Sharing out the kinetic energy in H₁₂¹¹⁺ as an icosahedron

Nuclei 1–12 (charge 1) are 1.2 from the origin along the cyclic shifts of (0,±2,±(√5+1)). They are held fixed. An electron in ℝ³, at distances r₁, …, r₁₂ from them, has H = −½Δ − 1/r₁ − … − 1/r₁₂ in atomic units. How well do fragments of fewer than 12 nuclei bound its ground energy E from below?

Bounds are rounded outwards (lower ones down, upper ones up). Gaps, and the percentages of them closed, come from the printed bounds.

The point group Ih makes all 12 sites equivalent. The distances are
site | to 1–12
1 | 1.26 (×5), 2.04 (×5), 2.4

If H is an average of Hamiltonians with charges on fewer sites, E is at least the average of their ground energies, since H's ground state is a trial state for each of these fragments. If each fragment's weight is shared among its images under Ih, it's enough to match the total charge 12 on {1–12}. Single atoms do best with charge 12 each, which gives E ≥ −72. For more sites, a search with linear programs picks weights, and charges in steps of 0.5. Beyond pairs it skips some sets of sites, favouring the most spread out. Pairs are certified in spheroidal coordinates, larger fragments by Birman–Schwinger.

With nearest-neighbour pairs:
−½Δ − 6/r₁ − 6/r₃ (sites 1.26 apart) ≥ −22.89, weight 1
Its images average to H, so E ≥ −22.89.

With all pairs:
−½Δ − 6/r₁ − 6/r₄ (sites 2.4 apart) ≥ −20.51, weight 1
Its images average to H, so E ≥ −20.51.

With triples:
−½Δ − 4/r₁ − 4/r₂ − 4/r₆ (sites 2.04, 2.04, 2.04 apart) ≥ −12.09, weight 1
Its images average to H, so E ≥ −12.09.

With quadruples:
−½Δ − 3/r₁ − 3/r₂ − 2.5/r₆ − 2.5/r₈ (sites 2.04, 2.04, 2.04, 2.04, 2.04, 1.26 apart) ≥ −8.84, weight 1/2
−½Δ − 3.5/r₁ − 3.5/r₂ − 3/r₆ − 3/r₈ ≥ −11.11, weight 1/2
The charges add up: (1/2)(11) + (1/2)(13) = 12 on {1–12}. So E ≥ −(1/2)(8.84) − (1/2)(11.11) ≥ −9.98.

All 12 nuclei together, with 20 Sturmian shells each, give −8.55408 ≤ E ≤ −8.55313 in 2.0 s. Gaps are measured from −8.55313.
fragments | site sets tried | lower | gap/(−E) | previous gap closed | added time
atoms | 1 | −72 | 742% | – | –
nearest-neighbour pairs | 1 | −22.89 | 168% | 77% | 0.1 s
all pairs | 3 | −20.51 | 140% | 17% | 0.2 s
triples | 4 | −12.09 | 41% | 70% | 5.5 s
quadruples | 4 | −9.98 | 17% | 60% | 14 s

By weight, the chosen pairs are 2.40 apart, against 1.72 over all 66 pairs. Searching again without one pair and its equivalents takes −20.51 to −20.95 for {1,4}. The pair bound lets each fragment choose its own state, with these uncertified moments:
state | ⟨−½Δ⟩ | ⟨1/r⟩ at 1–12
{1,4}, charges 6, 6 | 18.0 | 3.21
all 12 | 1.1 | 0.805
On average they pay 18.0 of kinetic energy for 38.5 of attraction, where the real state pays 1.1 for 9.7.

The nuclei repel by at least 40.97, so the −22.89 from nearest-neighbour pairs, unlike the atoms' bound, puts this geometry above −0.5, the energy of hydrogen and 11 distant bare nuclei.